Moment hierarchy for the spin-1 Heisenberg model on a five-coordinated tetragonal net, J = (1, 1, 1)

Spins 1 sit on an infinite five-coordinated tetragonal net. Its 3D cell has four sites (A1 to A4), and A4(1,0,0) is A4 shifted by (1,0,0) cells. Each cell's ten bonds form three symmetry classes:
class 1, J₁ = 1: A1–A2, A3–A4(1,0,0) (making dimers)
class 2, J₂ = 1: A1–A2(1,−1,0), A1–A2(1,0,1), A3–A4, A3–A4(0,1,−1) (making chains)
class 3, J₃ = 1: A1–A3, A1–A3(0,0,1), A2–A4, A2–A4(0,1,0) (making chains)
H = Σ J Sᵢ·Sⱼ counts each bond once, with ħ = 1. Bound the ground-state energy per site, e.

Bounds and proved ranges are rounded outwards (lower ends down, upper ends up), and a tiny safety margin can shift even round values. Gaps and percentages come from the printed numbers.

Let c₁, c₂, c₃ be the means of ⟨S·S⟩ over each class. Then e = 0.5 c₁ + c₂ + c₃. Squares give a first bound. Their four-spin terms cancel by S×S = iS, and an unbonded pair is given its extreme S·S.
Let S be A1's spin, and L₁ the spin of A2, L₂ the sum over A2(1,−1,0), A2(1,0,1) and L₃ the sum over A3, A3(0,0,1). For U = −6S − L₁ − L₂ − L₃ + iS×(L₁ + L₂ + L₃) and V = 6 + S·(L₁ + L₂ + L₃),
  0 ≤ U†·U + V² = 108 + 33S·L₁ + 33S·L₂ + 33S·L₃ + 3L₁² + 6L₁·L₂ + 6L₁·L₃ + 3L₂² + 6L₂·L₃ + 3L₃².
On average S·L₁ = c₁, S·L₂ = 2c₂, S·L₃ = 2c₃, L₁² = 2, L₁·L₂ ≤ 2, L₁·L₃ ≤ 2, L₂² ≤ 6, L₂·L₃ ≤ 4 and L₃² ≤ 6, so 33c₁ + 66c₂ + 66c₃ ≥ −198.
Multiplying by 1/66 gives e ≥ −3.0000.

Any state bounds e from above. These repeat a unit along the given cell vectors, perhaps with commuting or disjoint gates on top, so that interval arithmetic can evaluate them on the infinite lattice.
optimized unit | repeated by | e ≤
four unentangled spins | (1,0,0) (0,1,0) (0,0,1) | −2.5 + 10⁻⁶
four spins with 10 commuting gates exp(−iθSᶻSᶻ), one a bond, in local axes | (1,0,0) (0,1,0) (0,0,1) | −2.7620
one 8-site cluster | (2,−1,1) (0,1,0) (0,0,1) | −2.6430
one 8-site cluster joined by two 3-site and one 2-site gate | (2,−1,1) (0,1,0) (0,0,1) | −2.7192

The matrix ⟨P†Q⟩ over any list of operators is positive semidefinite in every state. A ground state averaged over symmetries keeps its energy, so entries can be equated under translations and 8 point operations, and many vanish or coincide by spin symmetries and time reversal. Optimizing over the remaining entries, or moments, is a semidefinite program, whose dual certificate is verified in interval arithmetic. The list is centred on A1, with 1 included, and reach is the sum of an operator's sites' distances from the centre, in bonds. For example, with A1, A2, A2(1,−1,0) as sites 0 to 2, the matrix's real part, summed over components, includes
P \ Q | S₀ | S₁ | S₂ | iS₀×S₁ | iS₀×S₂
S₀ | 2 | c₁ | c₂ | −c₁ | −c₂
S₁ | c₁ | 2 | ⟨S₁·S₂⟩ | c₁ | 0
S₂ | c₂ | ⟨S₁·S₂⟩ | 2 | 0 | c₂
iS₀×S₁ | −c₁ | c₁ | 0 | 4 − c₁ − ⟨(S₀·S₁)²⟩ | 2⟨S₁·S₂⟩ − Re⟨(S₀·S₁)(S₀·S₂)⟩
iS₀×S₂ | −c₂ | 0 | c₂ | 2⟨S₁·S₂⟩ − Re⟨(S₀·S₁)(S₀·S₂)⟩ | 4 − c₂ − ⟨(S₀·S₂)²⟩

rung | operators added (how many) | moments | e ≥ | relative gap to −2.7620 | uncertified c₁, c₂, c₃ | seconds
1 | Sᵢ to reach 1 (6) | 8 | −5.0001 | 81% | −2.00, −2.00, −2.00 | <0.1
2 | Sᵢ to reach 2 (22) | 52 | −5.0001 | 81% | −2.00, −2.00, −2.00 | <0.1
3 | Sᵢ·Sⱼ on bonds to reach 3 (25) | 147 | −5.0001 | 81% | −2.00, −2.00, −2.00 | <0.1
4 | Sᵢ×Sⱼ on bonds to reach 3 (25) | 316 | −2.9866 | 8.1% | −1.19, −1.20, −1.19 | 0.1
5 | rank-2 SᵢSⱼ on bonds to reach 3 (25) | 316 | −2.9807 | 7.9% | −1.19, −1.19, −1.19 | <0.1
6 | products of spins two steps apart to reach 2 (78) | 1058 | −2.8668 | 3.8% | −1.15, −1.14, −1.15 | 0.8
7 | three-spin products to reach 2 (40) | 1126 | −2.8628 | 3.6% | −1.15, −1.14, −1.15 | 1
8 | Sᵢ to reach 4 (159); Sᵢ·Sⱼ on bonds to reach 5 (85) | 4036 | −2.8371 | 2.7% | −1.14, −1.13, −1.14 | 23
Rank 2 is the symmetric traceless part of the tensor product, and pairs two steps apart get all three products. Three-spin products live on connected triples, as Sᵢ(Sⱼ·Sₖ) and Sᵢ·(Sⱼ×Sₖ). The levels of a two-arm star require 2c₃ ≥ −3, but rungs 1, 2 and 3 have −4.00, −4.00 and −4.00. Rung 4 has −2.38. Here and below, a list inherits the bound of any list that it contains, where that is higher than its own solve gave.

Starting from rung 7's −2.8628, each group of operators is either dropped or extended by one shell, and the extensions' gains were used to choose rung 8:
operators | e ≥ if dropped | next reach (how many) | moments | e ≥ if extended
Sᵢ | −3.0127 | 3 (67) | 1575 | −2.8503
Sᵢ·Sⱼ on bonds | −2.8829 | 5 (85) | 1999 | −2.8624
Sᵢ×Sⱼ on bonds | −2.9426 | 5 (85) | 2871 | −2.8548
rank-2 SᵢSⱼ on bonds | −2.8628 | not run | – | –
products of spins two steps apart | −2.9264 | not run | – | –
three-spin products | −2.8668 | 3 (120) | 2007 | −2.8545
Dropping Sᵢ costs most, 0.1499 or 149% of that rung's gap. Of the extensions that were run, that of Sᵢ gains most, 0.0125 or 12% of that rung's gap.

Rung 8 raises the −3.0000 worked out above to −2.8371, with a separate certificate that isn't printed. So −2.8371 ≤ e ≤ −2.7620, which is 0.2620 to 0.3371 below the unentangled state's −2.5. Quantum Monte Carlo on 1536 sites at temperature 1/20 gives an uncertified −2.7983 ± 0.0004, 52% of the way from the lower bound to the upper. Minimizing and maximizing a mean under rung 7 and e ≤ −2.7620 bounds it too.
symmetry-averaged mean | rung 8, uncertified | best trial state | proved range
c₁ | −1.139 | −1.105 | −1.431 to −0.804
c₂ | −1.130 | −1.105 | −1.298 to −0.907
c₃ | −1.137 | −1.105 | −1.306 to −0.913
S·S on A1–A4 (2 steps) | 0.921 | not run | 0.747 to 0.997
S·S on A1–A1(0,0,1) (2 steps) | 0.892 | not run | ≥ 0.535
S·S on A1–A2(1,0,0) (3 steps) | −0.893 | not run | −1.280 to −0.412
S·S on A1–A3(1,0,1) (3 steps) | −0.895 | not run | not run
S·S on A1–A1(0,1,0) (4 steps) | 0.885 | not run | not run

At other values of the spin S, rung 7 and a state with commuting gates, its repeating unit and angles chosen afresh for each row, give these bounds, beside the rung's uncertified means, all divided by S²:
S | e/S² ≥ | e/S² ≤ | relative gap | c₁ | c₂ | c₃ | S·S on A1–A4
1/2 | −3.2724 | −3.0468 | 7.4% | −1.32 | −1.29 | −1.32 | 0.87
3/2 | −2.7359 | −2.6720 | 2.4% | −1.10 | −1.09 | −1.10 | 0.96
2 | −2.6746 | −2.6280 | 1.8% | −1.07 | −1.07 | −1.07 | 0.97
5/2 | −2.6385 | −2.6019 | 1.4% | −1.06 | −1.05 | −1.06 | 0.97
3 | −2.6148 | −2.5847 | 1.2% | −1.05 | −1.04 | −1.05 | 0.98